Lowest level of a quantum-well structure with 500 meV barriers

In this cross-section the outer rectangles reach to infinity. The inner columns are 8, 5 and 3 nm wide, and the inner rows, from the top, 8, 5 and 6 nm high.

  1    2    3    4    5
  6    7    8   [9]  10
 11  [12] [13] [14] [15]
 16   17  [18]  19   20
 21   22   23   24   25

Brackets mark the well material, with V = 0 and effective mass m = 0.04. Elsewhere V = 500 meV and m = 0.08. Bound the lowest level E of −∇·c∇ + V in the plane, where c = (38.1/m) meV·nm², and its binding energy below the continuum of the quantum wells. Where is the coarse lower bound's slack?

Bounds, including those on the binding energy, are rounded outwards (lower ones down, upper ones up). Gaps and binding energies come from the printed bounds.

In meV and nm, c = 952.5 in the well and 476.3 outside. Motion along any one column or row costs at least that line's one-dimensional lowest level ε.

line | well widths | ε ≥
column 1, 6, 11, 16, 21 | no well | 500
column 2, 7, 12, 17, 22 | 5 nm | 121.8
column 3, 8, 13, 18, 23 | 11 nm | 42.6
column 4, 9, 14, 19, 24 | 13 nm | 33
column 5, 10, 15, 20, 25 | 5 nm | 121.8
row 1, 2, 3, 4, 5 | no well | 500
row 6, 7, 8, 9, 10 | 3 nm | 207
row 11, 12, 13, 14, 15 | unbounded | 0
row 16, 17, 18, 19, 20 | 5 nm | 121.8
row 21, 22, 23, 24, 25 | no well | 500

The outermost lines put the continuum's edge between 121.880 and 121.881. With ε as the potential along the other axis, and the smaller c throughout, the adiabatic bound is E ≥ 66.5 by columns and 60.9 by rows. Hard walls around a 5 nm strip give E ≤ 952.5×π²/25 ≤ 376.1, too high to show binding.

Hersch's method gives each shared border its own number p, and adds p∫ψ² over that border to the energy on one side and −p∫ψ² on the other, which changes nothing in total. Each rectangle then separates into intervals with these Robin coefficients at their ends (c∂ψ/∂n + pψ = 0), and E is at least the lowest rectangle's level. The table gives each interval's two coefficients and its ground state, with rounded constants and coordinates measured within the rectangle, and adds up the exact levels, each rounded down.

rectangle | x ends: ground state | y ends: ground state | level ≥
1 | (open, 0): 1 | (−430, open): exp(−0.903y) | 500 − 388.3 = 111.7
2 | (0, −260): cosh(0.546x) | (−350, open): exp(−0.735y) | 500 − 142.1 − 257.3 = 100.6
3 | (260, −430): cosh(0.903x + 0.70) | (−10, open): exp(−0.0210y) | 500 − 388.3 − 0.3 = 111.4
4 | (430, 430): cos(0.637x − 0.96) | (−530, open): exp(−1.11y) | 500 + 193.4 − 589.9 = 103.5
5 | (−430, open): exp(−0.903x) | (−10, open): exp(−0.0210y) | 500 − 388.3 − 0.3 = 111.4
6 | (open, −350): exp(0.735x) | (−260, 430): sinh(0.546(8−y) + 0.70) | 500 − 257.3 − 142.0 = 100.7
7 | (350, 70): sin(0.230x + 0.30) | (−450, 350): cosh(0.945(8−y) + 1.0) | 500 + 25.1 − 425.2 = 99.9
8 | (−70, −220): cosh(0.477x − 0.32) | (−370, 10): cosh(0.777(8−y) + 0.027) | 500 − 108.4 − 287.5 = 104.1
9 | (220, 250): cos(0.382x − 0.54) | (−200, 530): sinh(0.202(8−y) + 0.38) | 138.9 − 39.1 = 99.8
10 | (−250, open): exp(−0.525x) | (−350, 10): cosh(0.735(8−y) + 0.029) | 500 − 131.3 − 257.3 = 111.4
11 | (open, −470): exp(0.987x) | (430, 260): sin(0.413y + 0.43) | 500 − 463.9 + 81.2 = 117.3
12 | (470, −120): sinh(0.0913x + 0.19) | (290, 450): cos(0.337y − 0.73) | −8.0 + 108.2 = 100.2
13 | (120, 30): cos(0.167x − 0.65) | (120, 370): cos(0.276y − 0.43) | 26.4 + 72.6 = 99.0
14 | (−30, 120): cos(0.158x + 0.20) | (280, 200): cos(0.286y − 0.80) | 23.9 + 78.0 = 101.9
15 | (−120, open): exp(−0.126x) | (430, 350): cos(0.346y − 0.92) | −15.2 + 114.2 = 99.0
16 | (open, −20): exp(0.0420x) | (420, −430): cosh(0.903y + 2.2) | 500 − 0.9 − 388.3 = 110.8
17 | (20, −320): cosh(0.672x + 0.063) | (90, −290): cosh(0.609y + 0.32) | 500 − 215.1 − 176.9 = 108.0
18 | (320, 320): cos(0.322x − 0.81) | (480, −120): sinh(0.0168y + 0.033) | 99.0 − 0.3 = 98.7
19 | (−320, 30): cosh(0.690(3−x) + 0.092) | (110, −280): cosh(0.588y + 0.41) | 500 − 226.8 − 164.9 = 108.3
20 | (−30, open): exp(−0.0630x) | (240, −430): cosh(0.903y + 0.63) | 500 − 1.9 − 388.3 = 109.8
21 | (open, −120): exp(0.252x) | (open, −420): exp(0.882y) | 500 − 30.3 − 370.4 = 99.3
22 | (120, −420): cosh(0.882x + 0.29) | (open, −90): exp(0.189y) | 500 − 370.4 − 17.1 = 112.5
23 | (420, 420): sin(0.442x + 0.46) | (open, −480): exp(1.01y) | 500 + 93.1 − 483.8 = 109.3
24 | (−420, 360): cosh(0.883(3−x) + 1.3) | (open, −110): exp(0.231y) | 500 − 371.0 − 25.5 = 103.5
25 | (−360, open): exp(−0.756x) | (open, −240): exp(0.504y) | 500 − 272.2 − 121.0 = 106.8

Hence E ≥ 98.7, set by rectangle 18. Subdividing tightens this. Each row below uses the optimal p on its grid for the lower bound, and Rayleigh–Ritz with piecewise biquadratic functions for the upper one. Those end in exponential tails.

parts per inner side | per open side | numbers p | lower | upper | gap/binding | time
1 | 1 | 40 | 100.3 | 114.9 | 91% | 8 ms
2 | 2 | 180 | 103.5 | 107.6 | 26% | 20 ms
4 | 4 | 760 | 105.05 | 106.02 | 6.0% | 70 ms
8 | 8 | 3120 | 105.59 | 105.83 | 1.5% | 0.4 s
16 | 17 | 13284 | 105.746 | 105.805 | 0.37% | 3.1 s

It binds by 16.075 to 16.135 meV (the table divides by the first), where the adiabatic bound allows 55.4 and the certificate 23.2.

With undivided rectangles, the best p makes all 25 levels equal, and their Lagrange multipliers act as probabilities. On the best trial state the 25 inequalities have a total slack of 105.805 − 100.3 ≈ 5.5. The shares, uncertified, are:

rectangle | multiplier | trial probability | slack
13 | 29.1% | 31.0% | 6.6%
14 | 15.3% | 15.5% | 6.5%
15 | 15.1% | 14.9% | 1.4%
18 | 15.9% | 14.8% | 5.6%
12 | 12.3% | 12.4% | 3.9%
9 | 5.0% | 3.3% | 6.3%
19 | 1.5% | 1.8% | 16.9%
8 | 1.5% | 1.8% | 14.5%
17 | 1.4% | 1.6% | 20.6%
10 | 1.2% | 1.2% | 14.6%
20 | 0.8% | 0.8% | 0.6%
7 | 0.6% | 0.6% | 1.4%
the other 13 together | 0.3% | 0.3% | 1.1%